From density inequalities to an energy bound: Ce¹²⁺

Ce¹²⁺ (palladium-like cerium) has 46 electrons and a fixed nucleus, with H = Σᵢ(−½∇ᵢ² − 58/rᵢ) + W (continuum, nonrelativistic, atomic units), where W sums 1/rᵢⱼ over 1035 pairs. A state with density ρ has kinetic energy T ≥ K∫ρ^(5/3) with K = 2.235 (Lieb–Thirring, with Frank, Hundertmark, Jex and Nam's constant), and ⟨W⟩ ≥ D(ρ) − C∫ρ^(4/3) with C = 1.68 (Lieb–Oxford), where D is the Hartree energy. Use them to bound Ce¹²⁺'s lowest energy E.

Bounds are rounded outwards (lower ones down, upper ones up). Gaps and percentages come from the printed numbers.

The Hartree–Fock determinant [Kr] 4d¹⁰ ¹S gives E ≤ −8529. It has T = 8529 against K∫ρ^(5/3) = 6301, and a repulsion 194 below its Hartree energy against the allowance C∫ρ^(4/3) = 421 (ρ spherically averaged). So Lieb–Thirring gives away 2228, or 26% of T, and Lieb–Oxford 227.

Without W, Lieb–Thirring gives E ≥ −1.471 × 58² × 46^(1/3) ≥ −17731, where the exact shells give −58²(2/2 + 8/8 + 18/18 + 18/32) ≥ −11985. To keep W, use D(ρ) ≥ ∫Vρ − D(σ), which drops D(ρ − σ) ≥ 0. Here σ is a sum of Gaussians of charges q and radii a, with the potential V = Σq erf(r/a)/r. Then E ≥ 46μ − D(σ) + ∫min[Kρ^(5/3) − Cρ^(4/3) − (58/r − V + μ)ρ], minimized over ρ at each point. With (q, a) = (0.84, 0.0084), (5, 0.04), (15.4, 0.13), (24.6, 0.37) and μ = −13, E ≥ −13373. That is still 1388 below the bare shells.

Instead, apply Lieb–Thirring only to a share ε of T, just to tame the concave term, and keep the rest exact. As f(ρ) = εKρ^(5/3) − Cρ^(4/3) ≥ −C²ρ/(4εK), that costs about εT + 46C²/(4εK) = 8529ε + 14.5/ε, which suggests ε ≈ 0.041. The full bound is best at ε = 0.04, which leaves 46 electrons in h = −0.48∇² − 58/r + V − C²/(0.16K), a shift of about 7.89. Then (q, a) = (1.3, 0.015), (5.4, 0.061), (16.9, 0.18), (22.5, 0.57) gives D(σ) ≤ 3043.01 (the unrounded sum of self-energies near 44.9, 191, 633, 354 and cross terms near 126, 137, 57.9, 542, 239, 718) and, per electron, the lower bounds 1s² −1459.91, 2s² −236.21, 2p⁶ −223.47, 3s² −61.36, 3p⁶ −55.96, 3d¹⁰ −45.95, 4s² −23.32, 4p⁶ −21.35, 4d¹⁰ −17.91, so E ≥ −6004.88 − 3043.01 ≥ −9048.

A better line under f is a tangent to its convex envelope g, taken at the local value of σ: f(ρ) ≥ g(σ) + g′(σ)(ρ − σ). For ε = 0.057, g = f above ρ = (C/(2εK))³ = 287, where the determinant has about 11 electrons. Now h = −0.4715∇² − 58/r + V + g′(σ), with (q, a) = (0.17, 0.0078), (1.3, 0.018), (5.5, 0.064), (16.7, 0.18), (22.5, 0.56). The tables give its terms at a few radii (adding V's parts as rounded), and then its filled levels beside the unscreened ones.

r | σ | V | g′(σ)
0.02 | 15700 | 8 + 57 + 94 + 104 + 45 = 308 | 77.0
0.05 | 2560 | 3 + 26 + 80 + 102 + 45 = 256 | 9.09
0.1 | 728 | 2 + 13 + 54 + 95 + 45 = 209 | −2.97
0.2 | 170 | 0.8 + 6.5 + 27.5 + 73.8 + 43.5 = 152.1 | −5.54
0.5 | 10.6 | 0.3 + 2.6 + 11.0 + 33.4 + 35.7 = 83.0 | −5.54
1 | 0.948 | 0.2 + 1.3 + 5.5 + 16.7 + 22.2 = 45.9 | −5.54
2 | under 0.001 | 0.09 + 0.65 + 2.75 + 8.35 + 11.25 = 23.09 | −5.54

subshell | electrons | −58²/(1.886n²) | determinant's orbital energy | level ≥
1s | 2 | −1784 | −1430 | −1393.98
2s | 2 | −446 | −232 | −228.30
2p | 6 | −446 | −220 | −217.48
3s | 2 | −198 | −57.2 | −58.10
3p | 6 | −198 | −51.7 | −53.23
3d | 10 | −198 | −41.6 | −43.98
4s | 2 | −111 | −17.7 | −20.73
4p | 6 | −111 | −15.5 | −18.89
4d | 10 | −111 | −11.6 | −15.60

With D(σ) ≤ 3087.57 (the unrounded sum of self-energies near 1.48, 37.5, 189, 618, 361 and cross terms near 12.7, 16.4, 17.8, 7.71, 121, 135, 58.9, 543, 248, 721) and ∫[σg′(σ) − g(σ)] ≤ 134.33, E ≥ −5735.62 − 3087.57 − 134.33 ≥ −8958. Other shares, with σ refitted, give:

ε | constant shift: E ≥ | tangent: E ≥ | gain
0.01 | −9874 | −9874 | none
0.03 | −9080 | −9048 | 32
0.1 | −9409 | −9014 | 395
0.2 | −10495 | −9252 | 1243

Evaluating each step in the determinant splits the gap (uncertified):

step | constant, ε = 0.04 | tangent, ε = 0.057
Lieb–Oxford | 227 | 227
Lieb–Thirring on εT | 89 | 127
replacing f by a line | 194 | 69
D(ρ − σ) | 1 | 1
the rest (orbital relaxation, mesh and rounding) | 8 | 5

The pointwise, constant and tangent bounds miss the determinant by 57%, 6.1% and 5.0% of its energy. In the last, Lieb–Oxford causes 53% of the gap. The bound −8958 closes 88% of the bare shells' gap. Onsager's smearing, which needs no share of T, gives the best bound, E ≥ −8713. The pointwise, constant and tangent bounds took 0.8, 1 and 6 seconds, but the constant one started from the σ of Onsager's bound, which took 5.